Is there a bond in the 6hσu state of He₂³⁺?

An electron in ℝ³ has H = −½Δ − 2/r_A − 2/r_B in atomic units, with A and B fixed R apart. In ξ = (r_A+r_B)/R and η = (r_B−r_A)/R, the level that becomes 6h in the united atom, 6hσu, has axial angular momentum m = 0, no node in ξ and 5 nodes in η. With its energy E(R), does W = E + 4/R have a well, or dip under its limit at infinite R?

Bounds are rounded outwards (lower ones down, upper ones up), with distances after "good to" rounded up. The percentage and the limit on t come from the printed numbers, and are rounded down.

At large R, 6hσu becomes the antisymmetric pair of n = 3 parabolic states with n₁ = 0, n₂ = 2, at −2/9. There W ≈ −2/9 + 2/R − 9/R² − 36/R³ (uncertified), which repels at long range through the charges 2 and 1 of the fragments.

With E = −2p²/R², 2r_Ar_B(H−E) is the sum of X = −∂(ξ²−1)∂ + p²(ξ²−1) − 4Rξ on ξ > 1 and Y = −∂(1−η²)∂ + p²(1−η²) on |η| < 1. X's lowest eigenvalue α and Y's sixth β grow with p and cancel at the level, so 6hσu lies above a trial energy exactly when α + β > 0 there. On Laguerre and Legendre series, X and Y are diagonal plus a sum of squares. Dropping the squares beyond a cut gives exact floors under α and β, and zeroing the coefficients beyond it gives ceilings. At R = 20.7, cuts at N Laguerre and L Legendre terms of the right parity give:
N | L | W ≥ | W ≤ | above −2/9?
2 | 4 | −0.1839 | −0.1363 | yes
2 | 5 | −0.1528 | −0.1451 | yes
3 | 6 | −0.1461 | −0.1458 | yes

By the virial theorem the product RE falls as R grows, with slope −⟨−½Δ⟩. So a floor under E at R keeps W ≥ −2/9 inwards as far as (RE + 4)/(−2/9). From R = 100:
E(100) ≥ −0.244, so RW ≥ 100×(−0.244) + 4 = −20.4, good to 91.8.
E(91.8) ≥ −0.246, so RW ≥ 91.8×(−0.246) + 4 = −18.5828, good to 83.7.
E(83.7) ≥ −0.248, so RW ≥ 83.7×(−0.248) + 4 = −16.7576, good to 75.5.
E(75.5) ≥ −0.251, so RW ≥ 75.5×(−0.251) + 4 = −14.9505, good to 67.3.
E(67.3) ≥ −0.255, so RW ≥ 67.3×(−0.255) + 4 = −13.1615, good to 59.3.
E(59.3) ≥ −0.259, so RW ≥ 59.3×(−0.259) + 4 = −11.3587, good to 51.2.
E(51.2) ≥ −0.266, so RW ≥ 51.2×(−0.266) + 4 = −9.6192, good to 43.3.
E(43.3) ≥ −0.274, so RW ≥ 43.3×(−0.274) + 4 = −7.8642, good to 35.4.
E(35.4) ≥ −0.288, so RW ≥ 35.4×(−0.288) + 4 = −6.1952, good to 27.9.
E(27.9) ≥ −0.308, so RW ≥ 27.9×(−0.308) + 4 = −4.5932, good to 20.7.
E(20.7) ≥ −0.34, so RW ≥ 20.7×(−0.34) + 4 = −3.038, good to 13.7.
E(13.7) ≥ −0.357, so RW ≥ 13.7×(−0.357) + 4 = −0.8909, good to 4.1.
E(4.1) ≥ −0.231, so RW ≥ 4.1×(−0.231) + 4 = 3.0529, which isn't negative.
These 13 steps (50 ms) prove W ≥ −2/9 for all R ≤ 100. They exclude neither a well above −2/9 nor one beyond 100. The 2/R alone would allow steps of 2/(2/9) ≈ 9; the first is 8.2, and the shortest but the last 7.

At R = 20.7, E ≤ −0.33912 lies at least 0.116 under −2/9, which is at least 60% of the repulsion 4/20.7. Multiplying both charges by t and dividing R by t multiplies E by t² and the repulsion by t³, so 6hσu would dip under its limit for t < 0.6.